Proving the ground-state spin of a ligand-centred triangle of three spin-1 ions, with an extra electron as the hopping varies

The cluster has eight orbitals and 11 electrons, with model parameters in eV:
- ions A, B and C: orbitals d₁ and d₂ at ε = −4.4; U = 4, J = 0.8
- ligand L: orbitals x and y at ε = 0; no interaction
Each atom has Σ εᵢnᵢ + U Σ nᵢ↑nᵢ↓, plus Kanamori's (U − 5J/2)nᵢnⱼ − 2J Sᵢ·Sⱼ + J(c†ᵢ↑c†ᵢ↓cⱼ↓cⱼ↑ + h.c.) for each pair of its orbitals. The hopping −t Σσ (c†ᵢσ cⱼσ + h.c.) has t = 1.2 for A(d₁)–L(x); t = −0.6 for B(d₁)–L(x) and C(d₁)–L(x); t = 1.04 for B(d₁)–L(y); t = −1.04 for C(d₁)–L(y).

Let H(λ) be this Hamiltonian with every hopping multiplied by λ. E(S) is the finite model's lowest energy with 11 electrons and total spin S. Which spin is lowest at each point of 0.4 ≤ λ ≤ 2?

Lower bounds are rounded down, intervals where the spin is proved are rounded inwards, and those that contain a crossing outwards. Percentages come from the printed intervals.

Values on a grid prove nothing in between, but each E is a minimum of functions linear in λ, and so is concave. It therefore lies above the chord through any two lower bounds, between their points, and below the straight line ⟨H(λ)⟩ of any one trial state, whose slope is that state's hopping energy per unit λ. The lower bounds below come from verified Cholesky factorizations (the numbers of multiplets are 1008 for S = 1/2, 504 for S = 3/2 and 56 for S = 5/2; 3.8 s in all), and the lines from the lowest state at each point, rounded upwards.

λ | E(1/2) ≥ | line above E(1/2) | E(3/2) ≥ | line above E(3/2) | E(5/2) ≥ | line above E(5/2)
0.4 | −19.8863 | −19.3283 − 1.3948λ | −19.8966 | −19.3393 − 1.3929λ | −19.9203 | −19.3239 − 1.4906λ
0.6 | −20.2260 | −19.0326 − 1.9888λ | −20.2232 | −19.1158 − 1.8456λ | −20.2670 | −19.0998 − 1.9452λ
0.8 | −20.6767 | −18.6733 − 2.504λ | −20.6680 | −18.6575 − 2.5129λ | −20.6877 | −18.8954 − 2.2402λ
0.9 | −20.9385 | −18.4815 − 2.7299λ | −20.9321 | −18.4419 − 2.7667λ | −20.9172 | −18.8058 − 2.3459λ
1 | −21.2219 | −18.2882 − 2.9335λ | −21.2206 | −18.2216 − 2.9989λ | −21.1562 | −18.7248 − 2.4313λ
1.05 | −21.3709 | −18.1926 − 3.0269λ | −21.3732 | −18.113 − 3.1049λ | −21.2787 | −18.6873 − 2.4679λ
1.1 | −21.5245 | −18.0977 − 3.1152λ | −21.5310 | −18.007 − 3.2034λ | −21.4030 | −18.6518 − 2.5009λ
1.2 | −21.8442 | −17.9146 − 3.2746λ | −21.8603 | −17.8067 − 3.3778λ | −21.6560 | −18.5862 − 2.5581λ
1.3 | −22.2500 | −15.9567 − 4.8409λ | −22.2056 | −17.6253 − 3.5231λ | −21.9143 | −18.5271 − 2.6054λ
2 | −25.8486 | −15.1307 − 5.3589λ | −24.8873 | −16.8227 − 4.0322λ | −23.8118 | −18.2439 − 2.7838λ

The lines above E(1/2) from λ = 1.3 and 2 meet at λ ≈ 1.5946, at a height of −23.6760. The nearest rival chord, under E(3/2), is at −23.3342 there and clears both ends too, so S = 1/2 on that whole interval. Between λ = 0.8 and 0.9, the chord under E(1/2) minus the line −18.8954 − 2.2402λ above E(5/2) goes from 0.01086 to −0.02692, which gives S = 5/2 from 0.8 up to 0.828. Between λ = 0.9 and 0.8, the chord under E(5/2) minus the line −18.4815 − 2.7299λ above E(1/2) goes from 0.02121 to −0.02228, which gives S = 1/2 from 0.9 down to 0.852. Between λ = 1.2 and 1.3, the chord under E(1/2) minus the line −17.8067 − 3.3778λ above E(3/2) goes from 0.01586 to −0.05216, which gives S = 3/2 from 1.2 up to 1.223. The points were chosen one at a time, each near the middle of a long stretch that was still open. Using every interval's chords and the lines from its two ends, they decide this much:

point added | proved | share of the range left open
0.4 and 2 | S = 5/2 on (0.4, 0.41); S = 1/2 on (1.58, 2) | 73%
1 | S = 5/2 on (0.4, 0.432); S = 1/2 on (0.999, 1.001) and (1.432, 2) | 62%
0.8 | S = 5/2 on (0.4, 0.453) and (0.759, 0.822); S = 1/2 on (0.994, 1.001) and (1.432, 2) | 57%
1.2 | S = 5/2 on (0.4, 0.453) and (0.759, 0.822); S = 1/2 on (0.994, 1.004) and (1.39, 2); S = 3/2 on (1.141, 1.209) | 50%
0.6 | S = 5/2 on (0.4, 0.822); S = 1/2 on (0.994, 1.004) and (1.39, 2); S = 3/2 on (1.141, 1.209) | 31%
1.3 | S = 5/2 on (0.4, 0.822); S = 1/2 on (0.994, 1.004) and (1.269, 2); S = 3/2 on (1.141, 1.223) | 22%
0.9 | S = 5/2 on (0.4, 0.828); S = 1/2 on (0.852, 0.94), (0.978, 1.004) and (1.269, 2); S = 3/2 on (1.141, 1.223) | 15%
1.1 | S = 5/2 on (0.4, 0.828); S = 1/2 on (0.852, 0.94), (0.978, 1.006) and (1.269, 2); S = 3/2 on (1.065, 1.223) | 10%
1.05 | S = 5/2 on (0.4, 0.828); S = 1/2 on (0.852, 0.94), (0.978, 1.009) and (1.269, 2); S = 3/2 on (1.033, 1.223) | 8.3%

The sextet and the doublet cross somewhere in 0.828 ≤ λ ≤ 0.852. At λ = 0.8 their lines' slopes are −2.2402 and −2.504, so raising λ favours the doublet. The doublet and the quartet cross somewhere in 1.009 ≤ λ ≤ 1.033. At λ = 1 their lines' slopes are −2.9335 and −2.9989, so raising λ favours the quartet. The quartet and the doublet cross somewhere in 1.223 ≤ λ ≤ 1.269.